Certified bond orders and spin densities of a seven-site cluster with 11 bonds in the Hubbard model

The seven sites have one orbital each, and the 11 bonds are 1–2–3–4–5, 1–3, 1–5, 1–6, 1–7, 2–7, 3–6 and 3–7. The Hamiltonian is H = −t Σ hᵢⱼ + U Σ nᵢ↑nᵢ↓, where hᵢⱼ = Σσ (c†ᵢσ cⱼσ + h.c.) hops along a bond. Here t = 1 and U = 3, so energies are in units of t.

Consider the lowest state of this finite lattice model with seven electrons and total spin S = Sᶻ = 1/2, or the equal mixture if there are several. We bound its expectation values of 12 local operators X, such as h₂₇, Sᶻ₁, n₂↑n₂↓ and S₂·S₇. A bond's order is ⟨hᵢⱼ⟩/2.

Bounds are rounded outwards (lower ones down, upper ones up, after a tiny safety margin that can shift even round values). Ratios and percentages come from the printed numbers.

The one-electron levels are −3.537, −1, −0.307, 0, 1, 1.843 and 2, so seven free electrons leave an open shell, with one in the orbital at 0. Site by site, the frontier orbital is (0.50, 0, −0.50, −0.50, 0.50, 0, 0) at 0. A Lanczos vector of spin 1/2 over 1225 determinants shows that the lowest doublet has ⟨H⟩ ≤ −5.3840, against −4.5968 for the best determinant found, a correlation energy of 0.7872. So that doublet's ⟨X⟩ lies between the least and greatest values over all moments that obey its ceiling on ⟨H⟩, make ⟨A†B⟩ a positive semidefinite matrix, and have ⟨A†Z⟩ = 0 for Z = Σnᵢ − 7 and the total Sᶻ − 1/2 and S⁺. They are also invariant under the four permutations of the sites that preserve H. A and B run over 1, cᵢσ, nᵢ, nᵢ↑nᵢ↓, cᵢ↑cᵢ↓ and the spins Sᵢ and the families below, together with adjoints, spin-rotated images and i ↔ j.

level | added | moments | ⟨H⟩ ≥ | room under the ceiling | room/correlation energy | seconds for all X
1 | nᵢ↓cᵢ↑ on the 7 sites | 187 | −6.2042 | 0.8202 | 104% | 1.2
2 | Sᶻᵢcⱼ↑ + S⁻ᵢcⱼ↓ on the 11 bonds | 478 | −5.6138 | 0.2298 | 29% | 5.4
3 | Sᶻᵢcₖ↑ + S⁻ᵢcₖ↓ on the 10 pairs i, k two bonds apart; c†ⱼ↓cᵢ↑cᵢ↓ on the 11 bonds; c†c and cc on all 21 pairs (the D, Q and G conditions) | 1701 | −5.4353 | 0.0513 | 6.5% | 130
4 | stationarity conditions, ⟨[H, A†B]⟩ = 0, true of any eigenstate, for A and B of the form cᵢ↑ or nᵢ↓cᵢ↑ | 1715 | −5.4309 | 0.0469 | 6.0% | 140

Each end of each interval on ⟨X⟩ has its own verified certificate.

X | free electrons | level 1 | level 2 | level 3 | level 4 | symmetry-averaged trial state
h₁₂ | 0.637 | [0.12, 0.94] | [0.25, 0.73] | [0.346, 0.549] | [0.406, 0.511] | 0.431
h₁₃ | 0.594 | [−0.68, 1.41] | [−0.15, 0.95] | [0.188, 0.665] | [0.268, 0.546] | 0.460
h₁₅ | 0.819 | [0.08, 1.63] | [0.44, 1.36] | [0.580, 0.994] | [0.656, 0.961] | 0.707
h₁₆ | 0.983 | [0.02, 1.32] | [0.52, 1.21] | [0.794, 1.118] | [0.837, 1.052] | 1.022
h₂₇ | 1.552 | [−0.36, 1.91] | [0.42, 1.79] | [1.075, 1.636] | [1.156, 1.503] | 1.469
h₂₇ − h₁₂ | 0.915 | [−1.13, 1.70] | [−0.23, 1.46] | [0.566, 1.246] | [0.655, 1.087] | 1.038
Sᶻ₁ | 0.125 | [−0.24, 0.34] | [−0.16, 0.31] | [0.063, 0.243] | [0.073, 0.222] | 0.209
Sᶻ₆ | 0.000 | [−0.25, 0.50] | [−0.23, 0.40] | [−0.115, 0.152] | [−0.102, 0.135] | −0.080
n₂↑n₂↓ | 0.150 | [0.00, 0.29] | [0.027, 0.187] | [0.0549, 0.1237] | [0.0788, 0.1051] | 0.0871
n₆↑n₆↓ | 0.538 | [−0.01, 0.63] | [0.01, 0.42] | [0.095, 0.314] | [0.127, 0.245] | 0.219
S₁·S₃ | −0.010 | [−0.70, 0.70] | [−0.25, 0.16] | [−0.053, 0.103] | [−0.040, 0.086] | 0.044
S₂·S₇ | −0.226 | [−0.74, 0.74] | [−0.62, 0.03] | [−0.531, −0.296] | [−0.480, −0.311] | −0.454

Level 3 proves that ⟨h₂₇⟩ > ⟨h₁₂⟩, that the interaction lowers ⟨n₂↑n₂↓⟩ and that the interaction lowers ⟨S₂·S₇⟩. No level proves that the spin density on site 6 is negative, as in the trial state. Subtracting level 4's intervals of h₂₇ and h₁₂ would give [0.645, 1.097], 1.05 times as wide as bounding the difference itself. Stationarity narrows the intervals by 11% for Sᶻ₆ up to 62% for n₂↑n₂↓.

A worse trial state raises the ceiling. At level 3 the interval for h₁₂ then grows like this:

ceiling raised by | room | interval | width/√room
0 | 0.0513 | [0.346, 0.549] | 0.90
0.05 | 0.1013 | [0.306, 0.597] | 0.91
0.2 | 0.2513 | [0.225, 0.704] | 0.96
0.8 | 0.8513 | [0.026, 0.921] | 0.97

From the first row to the third, the width goes as the room to the power 0.54, near the ½ expected if the least energy at fixed ⟨X⟩ is quadratic in ⟨X⟩.